Ising model on the centred rectangular lattice, with J₁, J₂, J₄, J₅, J₆ and h

The infinite centred rectangular lattice consists of the integer points (x, y) with x + y even, with metric R² = x² + 2y². Each site has a spin σ = ±1, and H = Σ J σᵢσⱼ − Σ h σᵢ, counting each pair once, with couplings labelled by symmetry class.

class | R² | example | pairs per site
1 | 3 | (0,0) to (1,1) | 2
2 | 4 | (0,0) to (2,0) | 1
4 | 11 | (0,0) to (3,1) | 2
5 | 12 | (0,0) to (2,2) | 2
6 | 16 | (0,0) to (4,0) | 1

Bound the ground-state energy per site, E₀, for (J₁, J₂, J₄, J₅, J₆, h) = (8, 7, −1, 1, 4, 1), (4, 2, −2, 1, 1, 1), (3, −2, 2, 2, 1, 14) and (3, −1, 1, 1, 1, 20).

With spatial averages M = ⟨σ⟩ and C = ⟨σᵢσⱼ⟩, the energy per site is E = 2J₁C₁ + J₂C₂ + 2J₄C₄ + 2J₅C₅ + J₆C₆ − hM. An inequality that holds in every state of a small cluster can be averaged over all the cluster's symmetry images. That makes it a linear constraint on these moments in any configuration, periodic or not. Below, a, b, c, … are the values on a cluster's sites, in order, and brackets give the classes of their pairs. Each step adds a constraint that the last optimum violates, and minimizes E again. The steps were picked from a wider search, with the final certificate known.

For (8, 7, −1, 1, 4, 1), E = −M + 16C₁ + 7C₂ − 2C₄ + 2C₅ + 4C₆. Term by term, E ≥ −32 at the moments (M, C₁, C₂, C₄, C₅, C₆) = (1, −1, −1, 1, −1, −1).
On the pair a (0,0), b (4,0) [in class 6], L₁ = ⟨(1−a)(1−b)⟩ = 1 − 2M + C₆ ≥ 0. It was −2 at the last optimum; now linear programming gives E ≥ −31 at (0, −1, −1, 1, −1, −1).
On the triangle a (0,0), b (2,0), c (1,1) [ac, bc in class 1; ab in 2], ⟨(a+b+c)²⟩ = 3 + 4C₁ + 2C₂ ≥ 1, as the sum is odd, so L₂ = 1 + 2C₁ + C₂ ≥ 0. It was −2; now E ≥ −17 at (0, −1, 1, 1, −1, −1).
On (0,0), (1,1), (2,2) [ab, bc in 1; ac in 5], (a+b+c)² ≥ 1 gives L₃ = 1 + 2C₁ + C₅ ≥ 0. It was −2; now E ≥ −15 at (0, 0, −1, 1, −1, −1).
On (0,0), (4,0), (1,1) [ac in 1; bc in 4; ab in 6], (a+b−c)² ≥ 1 gives L₄ = 1 − C₁ − C₄ + C₆ ≥ 0. It was −1; now E ≥ −13 at (0, −1, 1, 1, 1, −1).
The certificate is E + 13 = (1/2)L₁ + 7L₂ + 2L₃ + 2L₄ + (3/2)(1 + C₆), in which no term is negative. From above, a search of periodic cells suggests σ = −1 only where 3x − y ≡ 0, 2 mod 8 (4-site cell). Per cell 6 of 8, 2 of 4, 2 of 8, 4 of 8 and 4 of 4 pairs are antiparallel, and the moments are (0, −1/2, 0, 1/2, 0, −1), so E₀ = −13.
Relative to the ordering energy (a uniformly random configuration’s energy minus this one’s), 13, the gap went 146%, 138%, 31%, 15%, 0, and dropping one constraint reopens it to 7.7% (L₁), 108% (L₂), 31% (L₃) or 15% (L₄). The simpler choice of σ = −1 only where x ≡ 0 mod 3 (3-site cell) has moments (1/3, −1/3, −1/3, 1, −1/3, −1/3), so the certificate's nonzero term is 1 + C₆ = 2/3, and it lies (3/2)·(2/3) = 1 above the lower bound.

For (4, 2, −2, 1, 1, 1), E = −M + 8C₁ + 2C₂ − 4C₄ + 2C₅ + C₆. With L₁ to L₄, E ≥ −9 at (0, −1, 1, 1, 1, −1).
On (1,−1), (0,0), (3,1) [ab in 1; bc in 4; ac in 5], (a+b−c)² ≥ 1 gives L₅ = 1 + C₁ − C₄ − C₅ ≥ 0. It was −2; now E ≥ −26/3 at (1/3, −1/3, −1/3, 1, −1/3, −1/3).
The certificate is E + 26/3 = (1/2)L₁ + 2L₂ + (13/6)L₃ + (1/2)L₄ + (1/6)L₅ + (10/3)(1 − C₄). Take σ = −1 only where x ≡ 0 mod 3 (3-site cell). Per cell 4 of 6, 2 of 3, 0 of 6, 4 of 6 and 2 of 3 pairs are antiparallel, which matches the optimum, so E₀ = −26/3.
Relative to the ordering energy, 26/3, the gap went 3.8%, 0, and dropping one constraint reopens it to 7.7% (L₁), 15% (L₂), 50% (L₃), 3.8% (L₄) or 3.8% (L₅). For general couplings the multipliers are h/2 on L₁, J₂ on L₂, (4J₁ − 4J₂ + 4J₅ + 2J₆ − h)/6 on L₃, (2J₆ − h)/2 on L₄, (4J₁ − 4J₂ − 8J₅ + 2J₆ − h)/6 on L₅ and (2J₂ + 4J₅ + 2h − 2J₁ − 6J₄ − 4J₆)/3 on (1 − C₄). Varying J₂ alone, the proof holds for 0 ≤ J₂ ≤ 9/4.

For (3, −2, 2, 2, 1, 14), E = −14M + 6C₁ − 2C₂ + 4C₄ + 4C₅ + C₆. With L₁ to L₅, E ≥ −23 at (1, 0, 1, −1, −1, 1).
On (0,0), (1,1) [in class 1], L₆ = ⟨(1−a)(1−b)⟩ = 1 − 2M + C₁ ≥ 0. It was −1; now E ≥ −17 at (1, 1, 1, −1, −1, 1).
On (0,0), (2,2) [in class 5], L₇ = ⟨(1−a)(1−b)⟩ = 1 − 2M + C₅ ≥ 0. It was −2; now E ≥ −43/3 at (1/3, −1/3, 1, −1, −1/3, −1/3).
On the sites of L₅, (a+b+c)² ≥ 1 gives L₈ = 1 + C₁ + C₄ + C₅ ≥ 0. It was −2/3; now E ≥ −13 at (1/2, 0, 1, −1, 0, 0).
On (0,0), (3,1) [in class 4], L₉ = ⟨(1−a)(1−b)⟩ = 1 − 2M + C₄ ≥ 0. It was −1; now E ≥ −35/3 at (1/3, −1/3, 1, −1/3, −1/3, −1/3).
On (−2,0), (0,0), (2,0) [ab, bc in 2; ac in 6], (a−b+c)² ≥ 1 gives L₁₀ = 1 − 2C₂ + C₆ ≥ 0. It was −4/3; now E ≥ −31/3 at (1/3, −1/3, 1, −1/3, −1/3, 1).
The certificate is E + 31/3 = (11/3)L₆ + (5/3)L₇ + (7/3)L₈ + (5/3)L₉ + L₁₀. Take σ = −1 only where y ≡ 0 mod 3 (3-site cell). Per cell 4 of 6, 0 of 3, 4 of 6, 4 of 6 and 0 of 3 pairs are antiparallel, which matches the optimum, so E₀ = −31/3.
Relative to the ordering energy, 31/3, the gap went 123%, 65%, 39%, 26%, 13%, 0, and dropping one constraint reopens it to 10% (L₆), 16% (L₇), 16% (L₉) or 13% (L₁₀). Dropping just L₈ costs nothing. For general couplings the multipliers are (8J₁ − 4J₄ − 4J₅ + h)/6 on L₆, (8J₅ + h − 4J₁ − 4J₄)/6 on L₇, (4J₁ + 4J₄ + 4J₅ − h)/6 on L₈, (8J₄ + h − 4J₁ − 4J₅)/6 on L₉, J₆ on L₁₀ and −J₂ − 2J₆ on (1 − C₂). Varying J₂ alone, the proof holds for J₂ ≤ −2.

For (3, −1, 1, 1, 1, 20), E = −20M + 6C₁ − C₂ + 2C₄ + 2C₅ + C₆. With L₁ to L₁₀, E ≥ −32/3 at (1/3, −1/3, 1/3, −1/3, −1/3, −1/3).
On a (−2,0), b (2,0), c (1,1), d (0,2) [bc, cd in 1; ac in 4; ad, bd in 5; ab in 6], ⟨(a+b+c+d−1)²⟩ = 5 − 8M + 4C₁ + 2C₄ + 4C₅ + 2C₆ ≥ 1, so L₁₁ = 2 − 4M + 2C₁ + C₄ + 2C₅ + C₆ ≥ 0. It was −4/3; now E ≥ −21/2 at (1/2, 0, 1/2, 0, 0, 0).
On a (1,−1), b (0,0), c (2,0), d (−1,1), e (3,1) [ab, ac, bd, ce in 1; bc in 2; be, cd in 4; ad, ae in 5; de in 6], ⟨(a+b+c+d+e−2)²⟩ = 9 − 20M + 8C₁ + 2C₂ + 4C₄ + 4C₅ + 2C₆ ≥ 1, so L₁₂ = 4 − 10M + 4C₁ + C₂ + 2C₄ + 2C₅ + C₆ ≥ 0. It was −1/2; now E ≥ −94/9 at (5/9, 1/9, 5/9, 1/9, 1/9, 1/9).
On a (−2,0), b (0,0), c (2,0), d (−1,1), e (3,1), f (0,2), g (2,2), add these lines, whose means follow the arrows:
  −b − 2a − 3(d + e + g) − 4(c + f) → −20M
  bd + ce + df + eg → 4C₁
  fg − bc − 2ab → −2C₂
  be + cd + dg + ef → 4C₄
  2(af + cf) + bg → 5C₅
  2ac + de → 3C₆
  cg − bf → 0, in a further class 3, with R² = 8
Over 2⁷ states the least sum is −10, so L₁₃ = 10 − 20M + 4C₁ − 2C₂ + 4C₄ + 5C₅ + 3C₆ ≥ 0. It was −4/9; now E ≥ −52/5 at (3/5, 1/5, 3/5, 1/5, 1/5, 1/5).
The certificate is E + 52/5 = (3/10)L₁ + (28/5)L₆ + (3/2)L₇ + (8/5)L₉ + (2/5)L₁₀ + (1/10)L₁₃. Take σ = −1 only where 3x − y ≡ 0, 6 mod 20 (10-site cell). Per cell 8 of 20, 2 of 10, 8 of 20, 8 of 20 and 4 of 10 pairs are antiparallel, which matches the optimum, so E₀ = −52/5.
Relative to the ordering energy, 52/5, the gap went 2.6%, 0.96%, 0.43%, 0, and dropping one constraint reopens it to 1.6% (L₁), 29% (L₆), 12% (L₇), 15% (L₉), 2.6% (L₁₀) or 0.43% (L₁₃). As C₅ = 1/5 − (2/5)L₁ − (4/5)L₆ − (4/5)L₉ − (1/5)L₁₀ + (1/5)L₁₃, any configuration within ε of E₀ has 1/5 − (4/3)ε ≤ C₅ ≤ 1/5 + 2ε.

The searches whose results were kept took 0.7 s.